Bounds on the addition energy of a ring of 11 sites in the Hubbard model

The 11 sites have one orbital each, and the 11 bonds are 1–2–…–11 and 1–11. The Hamiltonian is H = −t Σ hᵢⱼ + U Σ nᵢ↑nᵢ↓, where hᵢⱼ = Σσ (c†ᵢσ cⱼσ + h.c.) hops along a bond. Here t = 1 and U = 8, so energies are in units of t.

E(N) is the lowest energy of this finite lattice model with N electrons and any spin. We bound Δ = E(14) + E(12) − 2E(13).

Bounds are rounded outwards (lower ones down, upper ones up). Differences and percentages come from the printed numbers.

The one-electron levels are −2, −1.6825 (twice), −0.8308 (twice), 0.2846 (twice), 1.3097 (twice) and 1.9190 (twice), so 13 free electrons leave an open shell, with three in the two orbitals at 0.2846.

energy | N = 12 | N = 13 | N = 14 | second difference
free electrons | −13.4840 | −13.1994 | −12.9148 | 0.0000
least interaction energy | 8 | 16 | 24 | 0
best determinant found (upper bounds) | 4.398 | 11.443 | 18.494 | 0.006
Lanczos vector (upper bounds) | 2.871 | 9.530 | 16.376 | 0.187

The Lanczos vectors have spins 0, 1/2 and 0. To prove Δ > 0, lower bounds on E(12) and E(14) must add up to more than 2×(9.530) = 19.060. For each N we minimize ⟨H⟩ over moments for which ⟨A†B⟩ is a positive semidefinite matrix and ⟨A†(Σnᵢ − N)⟩ = 0, averaging over the 22 permutations of the sites that preserve H, and verify the dual solution in interval arithmetic. For N = 13 every multiplet has a member with total Sᶻ = ½, so that is fixed too. Rung 0 draws A and B from 1, cᵢσ, nᵢ, nᵢ↑nᵢ↓, cᵢ↑cᵢ↓ and the spins Sᵢ, and each later rung adds a family, all together with adjoints, spin-rotated images and i ↔ j.

rung | added | most moments | seconds | E(12) ≥ | E(13) ≥ | E(14) ≥ | Δ ≥ | Δ ≤
0 | – | 53 | 0.1 | −5.485 | 2.800 | 11.085 | −13.460 | 13.647
1 | nᵢ↓cᵢ↑ on the 11 sites | 73 | 0.1 | 1.030 | 7.408 | 14.391 | −3.639 | 4.431
2 | Sᶻᵢcⱼ↑ + S⁻ᵢcⱼ↓ on the 11 bonds | 140 | 0.3 | 1.790 | 8.579 | 15.676 | −1.594 | 2.089
3 | Sᶻᵢcₖ↑ + S⁻ᵢcₖ↓ on the 11 pairs i, k two bonds apart | 247 | 0.6 | 2.008 | 8.712 | 15.772 | −1.280 | 1.823
4 | nᵢcⱼ↑ on the 11 bonds | 377 | 1.3 | 2.160 | 8.881 | 15.890 | −1.010 | 1.485
5 | S⁺ᵢcⱼ↓ on the 11 bonds | 553 | 3.4 | 2.160 | 8.885 | 15.891 | −1.009 | 1.477
6 | c†ᵢσ cⱼσ′ and cᵢσ cⱼσ′ on the 11 bonds | 646 | 4.5 | 2.161 | 8.887 | 15.897 | −1.002 | 1.473
7 | three-site density matrices, ρ ⪰ 0 on the 11 connected triples | 696 | 5.6 | 2.342 | 9.016 | 15.998 | −0.720 | 1.215
8 | the spin-½ parts of c†cc, one factor per site, on the 11 connected triples | 1339 | 27 | 2.410 | 9.087 | 16.079 | −0.571 | 1.073

No rung decides the sign of Δ, which the trial states put at 0.187. The last brackets on the three energies are 0.461, 0.443 and 0.297 wide, which makes that on Δ 1.644 wide, or 879% of the trial states' |Δ|.

Rung 8 gives these bounds when it is told less about the sector.

rung 8 with | E(12) ≥ | E(13) ≥ | E(14) ≥ | Δ ≥ | Δ ≤
no condition on Sᶻ | 2.410 | 9.038 | 16.079 | −0.571 | 1.171
only ⟨Σnᵢ⟩ = N | 2.410 | 9.038 | 16.079 | −0.571 | 1.171

These are some of the last rung's uncertified moments, with the symmetry-averaged trial states' in brackets.

moment | N = 12 | N = 13 | N = 14
⟨n₁⟩ | 1.091 (1.091) | 1.182 (1.182) | 1.273 (1.273)
Σ⟨nᵢ↑nᵢ↓⟩ | 1.378 (1.350) | 2.285 (2.289) | 3.210 (3.235)

Around other electron numbers, rung 8 gives:

N | E(N) ≥ | E(N) ≤ | Δ ≥ | trial Δ | Δ ≤
9 | −6.920 | −6.493 | – | – | –
10 | −5.611 | −5.301 | −0.135 | 0.579 | 1.199
11 | −3.817 | −3.530 | 3.859 | 4.630 | 5.204
12 | 2.410 | 2.871 | −0.472 | 0.258 | 1.180
13 | 9.087 | 9.530 | −0.571 | 0.187 | 1.073
14 | 16.079 | 16.376 | 0.062 | 0.851 | 1.445
15 | 23.727 | 24.073 | −0.314 | 0.276 | 0.968
16 | 31.753 | 32.046 | −0.078 | 0.524 | 1.110
17 | 40.287 | 40.543 | – | – | –